A pseudospin-9/2 Bose gas with collision energies 0, 4, 6, 1, 2: bounds for all particle numbers

N bosons share the 10 states of a pseudospin f = 9/2, such as the lowest Landau level of a sphere with 9 vortices. With n_F the number of pairs of total spin F = 1, 3, 5, 7, 9,
H = 4 n₃ + 6 n₅ + n₇ + 2 n₉.
Bound the ground-state energy E_N for every N, and the energy per pair e = lim 2E_N/N².

Bounds are rounded outwards (lower ones down, upper ones up), and the certificate's constant and x_F terms down. Gaps and percentages come from the printed numbers.

The energy per pair is linear in the fractions x_F of pairs with each F, and any condensate bounds it from above. In one Zeeman state the x_F are squared Clebsch–Gordan coefficients, and the energies are about 2 for |9/2⟩, 1.529 for |7/2⟩, 3.039 for |5/2⟩, 2.977 for |3/2⟩ and 2.400 for |1/2⟩. The lowest has x = (0, 0, 0, 8/17, 9/17) and the energy 26/17. Among all superpositions of two Zeeman states, the following have the two lowest interior minima. The state √p |9/2⟩ + √(1 − p) |3/2⟩ has 2 p² + (1670/561) (1 − p)² + (41/17) p(1 − p), which is at most 1.755 at p = 0.69. The state √p |9/2⟩ + √(1 − p) |5/2⟩ has 2 p² + (3358/1105) (1 − p)² + (50/17) p(1 − p), which is at most 1.867 at p = 0.748. A search over all 10 amplitudes finds nothing below the best of these, so e ≤ 1.530, with x ≈ (0, 0, 0, 0.471, 0.529).

For k = 1, …, 9, the rank-k multipole's square, N + 2 Σ R_k(F) n_F with the 6j symbol R_k(F) = 10{9/2 9/2 F; 9/2 9/2 k}, isn't negative. So G_k = Σ R_k(F) x_F ≥ −1/(N − 1), which tends to 0. Minimizing over the x_F under such conditions bounds e from below. Start from e ≥ 0 at x₁ = 1, and each time impose the violated one that gains most. Bounds come from the unrounded minima.
1. G₃ = (−4550 x₁ + 555 x₃ + 2709 x₅ − 1568 x₇ + 1764 x₉)/6006 is −25/33 there. Imposing G₃ ≥ 0 gives e ≥ 1.441, at x₁ = 126/451 and x₉ = 325/451. In its place, G₈ (which was −0.45) would give 0.955, G₁ (which was −0.96) would give 0.879 and G₅ (which was −0.39) would give 0.473.
2. G₈ = (−2210 x₁ + 2380 x₃ + 1156 x₅ + 103 x₇ + x₉)/4862 is −0.127 there. Imposing G₈ ≥ 0 gives e ≥ 1.468, at x₁ ≈ 0.023, x₇ ≈ 0.486 and x₉ ≈ 0.491. In its place, G₅ (which was −0.080) would give 1.448.
All 9 now hold. As Σ x_F = 1,
4 x₃ + 6 x₅ + x₇ + 2 x₉ ≥ 1.4675 + 1.81 G₃ + 0.212 G₈ + 2.2614 x₃ + 3.6656 x₅,
so for every N, 1.4675 N(N − 1) − 2.022 N ≤ 2E_N ≤ (26/17) N(N − 1). This certificate is rounded. The unrounded one, which isn't printed, proves the stronger 1.468.

Unrounded, the best condensate has, for k ≤ 8, G₁ ≈ 0.49, G₂ ≈ 0.061, G₃ ≈ 0.033, G₄ ≈ 0.19, G₅ ≈ 0.23, G₆ ≈ 0.14, G₇ ≈ 0.050, G₈ ≈ 0.010. With its energy rounded up to 1.530, the excess of 0.0625 over 1.4675 comes from the certificate's terms (multiplier times value in the unrounded state), led by 1.81·0.0326 for G₃ (94%) and 0.212·0.0101 for G₈ (3%). The other 3% is rounding.

Any q of the bosons have at least the q-particle ground energy, so that energy per pair also bounds e. It can be taken for the plain H, or after subtracting the best multiples of the G_k.
q | levels | e ≥, plain | e ≥, with G_k | gap | time
2 | 5 | 0.000 | 1.468 | 5.4% | <1 ms
3 | 15 | 1.264 | 1.470 | 5.3% | 50 ms
4 | 43 | 1.288 | 1.470 | 5.3% | 0.1 s
6 | 227 | 1.423 | 1.470 | 5.3% | 0.2 s
8 | 910 | 1.453 | 1.470 | 5.3% | 1 s
Gaps are shares of 147/55 − 1.530, the gain over the mean pair energy. So 1.470 ≤ e ≤ 1.530, with the lower bound from the row q = 3, whose own certificate isn't printed. With the energy capped at that upper bound, the linear program proves that the optimal condensate has x₁ ≤ 0.050 and a spin per boson, √(24.75 G₁), of 3.12 to 3.51.

At finite N, the bounds on E_N are:
N | ≥ (same certificate) | ≥ (linear program at this N) | ≤ (diagonalization) | ≤ (condensate)
5 | 9.6 | 9.6 | 14.0 | 15.3
6 | 15.9 | 15.9 | 21.4 | 23.0
8 | 33.0 | 33.0 | 40.8 | 42.9
9 | 43.7 | 43.7 | 52.7 | 55.1
12 | 84.7 | 84.7 | 97.8 | 101.0